Order of two Bloch levels at k = (1, 0, 1/2) in a base-centred orthorhombic lattice with space group Cmcm

A particle in the infinite continuum has H = −∇² + V, with

V = 0.6 C₁ + C₂
C₁ = cos x cos y
C₂ = cos x sin y sin z

The coordinates are the phases bᵢ·r of the conventional cell's reciprocal basis, so ∇² = ∂x² + 1.5∂y² + 0.5∂z², with energies in units of ħ²b₁²/2m. Reciprocal vectors G = (h, j, l) have integer entries with h + j even, and |G|² = h² + 1.5j² + 0.5l².

At Bloch vector k = (1, 0, 1/2), sector A is even under (x, y, z) → (−x, y, z), and odd under (−x, −y, −z). Sector B is odd under (−x, y, z) and (x, y, −z + π). Bound their lowest levels, E_A and E_B, and Δ = E_B − E_A.

Bounds are rounded outwards (lower ones down, upper ones up). Percentages and bounds on Δ come from the printed numbers.

Term by term V ≥ −(0.6×1 + 1×1) = −1.6, and subdividing the cell proves V ≥ v = −1.17.

Sector A has symmetrized waves of kinetic energy 1.125, 1.625, 1.625, …, of which 13 are needed.

function | kinetic energy t | mean square
f₁ = cos x sin(z/2) | 1.125 | 1/4
f₂ = sin(y + z/2) | 1.625 | 1/2
f₃ = sin(y − z/2) | 1.625 | 1/2
f₄ = cos x sin(3z/2) | 2.125 | 1/4
f₅ = sin(y + 3z/2) | 2.625 | 1/2
f₆ = sin(y − 3z/2) | 2.625 | 1/2
f₇ = cos 2x sin(y + z/2) | 5.625 | 1/4
f₈ = cos 2x sin(y − z/2) | 5.625 | 1/4
f₉ = cos 2x sin(y + 3z/2) | 6.625 | 1/4
f₁₀ = cos 2x sin(y − 3z/2) | 6.625 | 1/4
f₁₁ = cos x sin(2y + z/2) | 7.125 | 1/4
f₁₂ = cos x sin(2y − z/2) | 7.125 | 1/4
f₁₃ = cos x sin(2y + 3z/2) | 8.125 | 1/4

C₁f₁ = (1/4) f₂ − (1/4) f₃ + (1/4) f₇ − (1/4) f₈
C₂f₁ = (1/8) f₂ + (1/8) f₃ − (1/8) f₅ − (1/8) f₆ + (1/8) f₇ + (1/8) f₈ − (1/8) f₉ − (1/8) f₁₀
Vf₁ = 0.275 f₂ − 0.025 f₃ − 0.125 f₅ − 0.125 f₆ + 0.275 f₇ − 0.025 f₈ − 0.125 f₉ − 0.125 f₁₀
C₁f₂ = (1/2) f₁ + (1/2) f₁₁
C₂f₂ = (1/4) f₁ + (1/4) f₄ + (1/4) f₁₂ − (1/4) f₁₃
Vf₂ = 0.55 f₁ + 0.25 f₄ + 0.3 f₁₁ + 0.25 f₁₂ − 0.25 f₁₃

So f₁ has energy θ = 1.125, and squared couplings (after normalization) w₂ = 0.275²×2 = 0.15125, w₃ = 0.025²×2 = 0.00125, w₅ = 0.125²×2 = 0.03125, w₆ = 0.125²×2 = 0.03125, w₇ = 0.275² = 0.075625, w₈ = 0.025² = 0.000625, w₉ = 0.125² = 0.015625 and w₁₀ = 0.125² = 0.015625. Orthogonal to f₁ and f₂, H ≥ t + v ≥ 1.625 − 1.17 = 0.455. So E = 0.452 is a lower bound if the Schur complement of H − E on f₁ and f₂ is nonnegative. Each other function lowers that by at most the product of its couplings over t + v − E, which leaves 1/4 × [[a, b], [b, c]], with
a = 0.673 − 0.00125/0.003 − 0.0625/1.003 − 0.07625/4.003 − 0.03125/5.003 ≥ 0.1687
c = 2.346 − 0.0625/0.503 − 0.1525/5.503 − 0.0625/6.503 ≥ 2.1844
b = 0.55
As a > 0 and ac ≥ b², E_A ≥ 0.452. From above, f₁ + u f₂ has energy (1.125 + 1.1 u + 3.25 u²)/(1 + 2 u²), and u = −0.39 gives E_A ≤ 0.913.

Sector B starts at t = 1.125, 2.125, 4.125, …, of which 14 are needed.

function | t | mean square
g₁ = sin x cos(z/2) − sin x sin(z/2) | 1.125 | 1/2
g₂ = sin x cos(3z/2) + sin x sin(3z/2) | 2.125 | 1/2
g₃ = sin 2x sin(y + z/2) − sin 2x cos(y − z/2) | 5.625 | 1/2
g₄ = sin 2x cos(y + z/2) + sin 2x sin(y − z/2) | 5.625 | 1/2
g₅ = sin 2x sin(y + 3z/2) + sin 2x cos(y − 3z/2) | 6.625 | 1/2
g₆ = sin 2x cos(y + 3z/2) − sin 2x sin(y − 3z/2) | 6.625 | 1/2
g₇ = sin x sin(2y + z/2) − sin x cos(2y − z/2) | 7.125 | 1/2
g₈ = sin x cos(2y + z/2) + sin x sin(2y − z/2) | 7.125 | 1/2
g₉ = sin x sin(2y + 3z/2) + sin x cos(2y − 3z/2) | 8.125 | 1/2
g₁₀ = sin 3x cos(z/2) − sin 3x sin(z/2) | 9.125 | 1/2
g₁₁ = sin 3x cos(3z/2) + sin 3x sin(3z/2) | 10.125 | 1/2
g₁₂ = sin 3x sin(2y + z/2) − sin 3x cos(2y − z/2) | 15.125 | 1/2
g₁₃ = sin 3x cos(2y + z/2) + sin 3x sin(2y − z/2) | 15.125 | 1/2
g₁₄ = sin 3x sin(2y + 3z/2) + sin 3x cos(2y − 3z/2) | 16.125 | 1/2

C₁g₁ = −(1/4) g₃ + (1/4) g₄
C₂g₁ = −(1/8) g₃ − (1/8) g₄ + (1/8) g₅ − (1/8) g₆
Vg₁ = −0.275 g₃ + 0.025 g₄ + 0.125 g₅ − 0.125 g₆
C₁g₃ = −(1/4) g₁ + (1/4) g₇ − (1/4) g₁₀ + (1/4) g₁₂
C₂g₃ = −(1/8) g₁ + (1/8) g₂ + (1/8) g₈ − (1/8) g₉ − (1/8) g₁₀ + (1/8) g₁₁ + (1/8) g₁₃ − (1/8) g₁₄
Vg₃ = −0.275 g₁ + 0.125 g₂ + 0.15 g₇ + 0.125 g₈ − 0.125 g₉ − 0.275 g₁₀ + 0.125 g₁₁ + 0.15 g₁₂ + 0.125 g₁₃ − 0.125 g₁₄

Here θ = 1.125, and w₃ = 0.275² = 0.075625, w₄ = 0.025² = 0.000625, w₅ = 0.125² = 0.015625 and w₆ = 0.125² = 0.015625. Keeping g₁ and g₃, with E = 0.951 below 2.125 − 1.17:
a = 0.174 − 0.000625/3.504 − 0.03125/4.504 ≥ 0.1668
c = 4.674 − 0.015625/0.004 − 0.038125/5.004 − 0.015625/6.004 − 0.075625/7.004 − 0.015625/8.004 − 0.038125/13.004 − 0.015625/14.004 ≥ 0.7407
b = −0.275
As a > 0 and ac ≥ b², E_B ≥ 0.951. From above, g₁ + u g₃ has energy (1.125 − 0.55 u + 5.625 u²)/(1 + u²), and u = 0.061 gives E_B ≤ 1.109.

So far 0.038 ≤ Δ ≤ 0.657, which already puts A lower. Now let P project on a sector's n functions of least kinetic energy, listed above or not. Ritz's upper bound ignores the rest. Schur's lower bound keeps the couplings to them, but lowers V to −1.17 among them. Aronszajn's lowers W = V + 1.17 ≥ 0 to WP(PWP)⁻¹PW, and also bounds the second level, which Temple's inequality needs.

sector | n | Ritz (upper) | Schur | Aronszajn | Temple | (upper − best lower)/splitting | time
A | 1 | 1.13 | 0.26 | 0.37 | no bound | 308% | 5 ms
A | 3 | 0.92 | 0.77 | 0.79 | −2.75 | 53% | 5 ms
A | 7 | 0.879 | 0.850 | 0.851 | 0.698 | 11% | 5 ms
A | 16 | 0.8579 | 0.8555 | 0.8556 | 0.8363 | 0.93% | 6 ms
A | 36 | 0.855910 | 0.855885 | 0.855885 | 0.855407 | 0.010% | 8 ms
A | 84 | 0.85588686 | 0.85588684 | 0.85588684 | 0.85588647 | 8.1×10⁻⁶% | 16 ms
B | 1 | 1.13 | 0.95 | 0.95 | no bound | 73% | 4 ms
B | 3 | 1.125 | 1.095 | 1.095 | 1.014 | 12% | 4 ms
B | 7 | 1.10243 | 1.10226 | 1.10226 | 1.10124 | 0.069% | 4 ms
B | 18 | 1.102310 | 1.102283 | 1.102283 | 1.101975 | 0.011% | 5 ms
B | 40 | 1.10228556 | 1.10228547 | 1.10228547 | 1.10228430 | 3.7×10⁻⁵% | 7 ms

Hence 0.24639861 ≤ Δ ≤ 0.24639872, and A is lower. Among all the levels at this k (uncertified), E_A is shared by bands 1 and 2 and E_B is shared by bands 3 and 4.

First-order perturbation theory gives Δ = 0, missing the splitting. Second order gives 1.125 − 0.1525/0.5 − 0.0625/1.5 − 0.07625/4.5 − 0.03125/5.5 ≈ 0.755707 for A, which is provably too low, by about 41% of |Δ|. For B it gives 1.125 − 0.07625/4.5 − 0.03125/5.5 ≈ 1.102374, which is provably too high, by about 0.036% of |Δ|.

Against E_B ≈ 1.1022855, at n = 7 the Ritz value, 1.1024236, is 0.0001381 too high and the Schur bound, 1.1022618, is 0.0000237 too low. The omitted part of the state has mean kinetic energy 9.1 and mean potential −0.03 (uncertified), where the bound assumes −1.17. Giving every omitted function the least of their kinetic energies, 7.125, makes the Schur bound 1.1021775, which multiplies its error by 4.6. Using the floor −1.6 instead makes the Schur bound 1.1022506, which multiplies its error by 1.5.